Stacking of close-packed layers, with J₁, J₂, J₃, J₅, K and L

An infinite stack of close-packed layers has each layer in position A, B or C, unlike the one below. Let σᵢ = +1 if the step to layer i is A→B, B→C or C→A, and −1 otherwise. The energy is the sum over i of w = −J₁σᵢ₋₁σᵢ − J₂σᵢ₋₂σᵢ − J₃σᵢ₋₃σᵢ − J₅σᵢ₋₅σᵢ − Kσᵢ₋₃σᵢ₋₂σᵢ₋₁σᵢ − Lσᵢ₋₅σᵢ₋₃σᵢ₋₂σᵢ. Bound the least energy per layer, E₀, over all sequences, for (J₁, J₂, J₃, J₅, K, L) = (3, −5, −1, 2, 3, −7), (−1, −2, −2, −1, 2, −2) and (1, 2, −3, −3, −2, −1).

Call a layer h if its two neighbours have the same position, and c otherwise. Then σ changes sign exactly at the h layers, so the letters fix every term. A sequence is a walk v → v′ on 16 states, the last four symbols, and w(x) is the cost of appending x. For any function u, u(v′) − u(v) telescopes, so E₀ ≥ min [w + u(v′) − u(v)] over all steps. Any cycle's mean cost is an upper bound, and the best u reaches the minimum mean cycle.

For (3, −5, −1, 2, 3, −7), no step is cheaper than appending c to ccch, so E₀ ≥ −3 − 5 − 1 + 2 − 3 − 7 = −17. Howard's policy iteration chooses one step p from each state, at first the cheapest. It keeps the best cycle, reroutes the states that miss it, and solves u(v) = w − (cycle mean) + u(v′) along p. The next round takes the steps of least w + u(v′). The table gives each round's p, after rerouting, and its u.

v | w(c) | w(h) | p₁ | u₁
cccc | 5 | −5 | h | 0
ccch | −17 | 17 | c | −22/7
cchc | 13 | −13 | h | 40/7
cchh | −13 | 13 | c | 58/7
chcc | −5 | 5 | c | 44/7
chch | −7 | 7 | c | 74/7
chhc | −5 | 5 | c | 92/7
chhh | 5 | −5 | h | −6
hccc | −5 | 5 | c | 22/7
hcch | −7 | 7 | c | 48/7
hchc | −5 | 5 | c | 66/7
hchh | 5 | −5 | h | −20/7
hhcc | 5 | −5 | h | 10
hhch | −17 | 17 | c | 4/7
hhhc | 13 | −13 | h | −30/7
hhhh | −13 | 13 | c | −64/7

Round 1: repeating (hchcccc) = 7H gives E₀ ≤ −57/7. Take u = u₁. Then no excess Δ = w + u(v′) − u(v) + 57/7 is negative:

v | u | Δ(c) | Δ(h)
cccc | 0 | 92/7 | 0
ccch | −22/7 | 0 | 256/7
cchc | 40/7 | 152/7 | 0
cchh | 58/7 | 0 | 48/7
chcc | 44/7 | 0 | 96/7
chch | 74/7 | 0 | 12/7
chhc | 92/7 | 0 | 4/7
chhh | −6 | 104/7 | 0
hccc | 22/7 | 0 | 48/7
hcch | 48/7 | 0 | 116/7
hchc | 66/7 | 0 | 100/7
hchh | −20/7 | 204/7 | 0
hhcc | 10 | 44/7 | 0
hhch | 4/7 | 0 | 152/7
hhhc | −30/7 | 248/7 | 0
hhhh | −64/7 | 0 | 148/7

Δ vanishes along chch → hchc → chcc → hccc → cccc → ccch → cchc → chch, which repeats (cccchch), the polytype 7H with layers ABCABCB, so E₀ = (J₂ + J₃ + J₅ + 5L − 3J₁ − 3K)/7 = −57/7. No other cycle ties. A cheapest fault, …(cccchch) hhhchcccchch (cccchch)…, pays 12/7 on chch → hchh. Now vary J₃ alone. As E₀ is concave, certificates at the crossings and limits (not shown) prove the whole table.

a ground state | E₀ | range
(cch) = 6H | (14 + 3J₃)/3 | J₃ ≤ −71/3
(cchch) = 15R | (3J₃ − 24)/5 | −71/3 ≤ J₃ ≤ −7
(cccchch) = 7H | (J₃ − 56)/7 | −7 ≤ J₃ ≤ 0
(cccchchhhhch) = 36R | −8 | 0 ≤ J₃ ≤ 12
(c) = 3C | 4 − J₃ | J₃ ≥ 12

For (−1, −2, −2, −1, 2, −2), no step is cheaper than appending c to ccch, so E₀ ≥ 1 − 2 − 2 − 1 − 2 − 2 = −8.

v | w(c) | w(h) | p₁ | u₁ | p₂ | u₂
cccc | 6 | −6 | h | −12 | h | 0
ccch | −8 | 8 | c | −8 | c | 10/3
cchc | 4 | −4 | h | −2 | h | 26/3
cchh | 2 | −2 | h | −6 | h | 22/3
chcc | 0 | 0 | c | −8 | c | 16/3
chch | −2 | 2 | c | 0 | h | 10
chhc | 2 | −2 | h | −6 | h | 16/3
chhh | 4 | −4 | h | −6 | h | 20/3
hccc | 0 | 0 | c | −10 | c | 8/3
hcch | −2 | 2 | c | −2 | c | 28/3
hchc | 2 | −2 | h | 0 | c | 10
hchh | 4 | −4 | h | −8 | h | 16/3
hhcc | 6 | −6 | h | −6 | h | 6
hhch | −8 | 8 | c | −6 | c | 14/3
hhhc | 4 | −4 | h | −8 | h | 10/3
hhhh | 2 | −2 | c | −4 | c | 8

Gaps are relative to the full range of the energy per layer, from the minimum to the maximum mean cycle, 26/3.
Round 1: repeating (ch) = 4H gives E₀ ≤ −2. A worst step, chch → hchh, gives E₀ ≥ 2 − 8 = −6, a gap of 46%.
Round 2: repeating (hchhhhchcccc) = 36R gives E₀ ≤ −8/3. Take u = u₂. Then no excess Δ = w + u(v′) − u(v) + 8/3 is negative:

v | u | Δ(c) | Δ(h)
cccc | 0 | 26/3 | 0
ccch | 10/3 | 0 | 44/3
cchc | 26/3 | 10/3 | 0
cchh | 22/3 | 8/3 | 0
chcc | 16/3 | 0 | 20/3
chch | 10 | 2/3 | 0
chhc | 16/3 | 16/3 | 0
chhh | 20/3 | 10/3 | 0
hccc | 8/3 | 0 | 10/3
hcch | 28/3 | 0 | 8/3
hchc | 10 | 0 | 2/3
hchh | 16/3 | 20/3 | 0
hhcc | 6 | 16/3 | 0
hhch | 14/3 | 0 | 34/3
hhhc | 10/3 | 28/3 | 0
hhhh | 8 | 0 | 2/3

Δ vanishes along hhch → hchc → chcc → hccc → cccc → ccch → cchc → chch → hchh → chhh → hhhh → hhhc → hhch, which repeats (cccchchhhhch), the polytype 36R with layers ABCABCBABABACABCABACACACBCABCACBCBCB, so E₀ = (3L − K)/3 = −8/3. No other cycle ties. A cheapest fault, …(cccchchhhhch) chhhhch (cccchchhhhch)…, pays 2/3 on hchc → chch. Now vary J₅ alone.

a ground state | E₀ | range
(h) = 2H | J₅ − 1 | J₅ ≤ −5/3
(cccchchhhhch) = 36R | −8/3 | −5/3 ≤ J₅ ≤ −1/3
(chchhhh) = 14H | (−19 − J₅)/7 | −1/3 ≤ J₅ ≤ 1/4
(cchchhhhch) = 10H | (−13 − 3J₅)/5 | 1/4 ≤ J₅ ≤ 1
(cchch) = 15R | (−11 − 5J₅)/5 | J₅ ≥ 1

For (1, 2, −3, −3, −2, −1), no step is cheaper than appending c to cchc, so E₀ ≥ −1 − 2 − 3 − 3 − 2 + 1 = −10.

v | w(c) | w(h) | p₁ | u₁
cccc | 6 | −6 | h | 0
ccch | −4 | 4 | c | 6/5
cchc | −10 | 10 | c | 2/5
cchh | 4 | −4 | h | 42/5
chcc | −2 | 2 | c | 28/5
chch | 4 | −4 | h | 62/5
chhc | −6 | 6 | c | 34/5
chhh | 0 | 0 | c | 38/5
hccc | −2 | 2 | c | 14/5
hcch | 4 | −4 | c | 46/5
hchc | −6 | 6 | c | 22/5
hchh | 0 | 0 | c | 58/5
hhcc | 6 | −6 | h | 8
hhch | −4 | 4 | c | 26/5
hhhc | −10 | 10 | c | 14/5
hhhh | 4 | −4 | c | 58/5

Round 1: repeating (hcccc) = 10H gives E₀ ≤ −24/5. Take u = u₁. Then no excess Δ = w + u(v′) − u(v) + 24/5 is negative:

v | u | Δ(c) | Δ(h)
cccc | 0 | 54/5 | 0
ccch | 6/5 | 0 | 16
cchc | 2/5 | 0 | 134/5
cchh | 42/5 | 36/5 | 0
chcc | 28/5 | 0 | 52/5
chch | 62/5 | 4/5 | 0
chhc | 34/5 | 0 | 46/5
chhh | 38/5 | 0 | 44/5
hccc | 14/5 | 0 | 26/5
hcch | 46/5 | 0 | 0
hchc | 22/5 | 0 | 94/5
hchh | 58/5 | 0 | 4/5
hhcc | 8 | 28/5 | 0
hhch | 26/5 | 0 | 76/5
hhhc | 14/5 | 0 | 86/5
hhhh | 58/5 | 0 | 4/5

Δ vanishes along ccch → cchc → chcc → hccc → cccc → ccch, which repeats (cccch), the polytype 10H with layers ABCABCBACB, so E₀ = (J₃ + 5J₅ + 3L − 3J₁ − J₂ − K)/5 = −24/5. The only other such cycle, (cchhh) = 10H, shares no state with it, so there is no residual entropy. Now vary J₂ alone.

a ground state | E₀ | range
(ch) = 4H | 3 + J₂ | J₂ ≤ −17/2
(chchh) = 10H | (3J₂ − 2)/5 | −17/2 ≤ J₂ ≤ −6
(cch) = 6H | (J₂ − 6)/3 | −6 ≤ J₂ ≤ −9/2
(cccch) = 10H | (−22 − J₂)/5 | −9/2 ≤ J₂ ≤ 3
(h) = 2H | −2 − J₂ | J₂ ≥ 3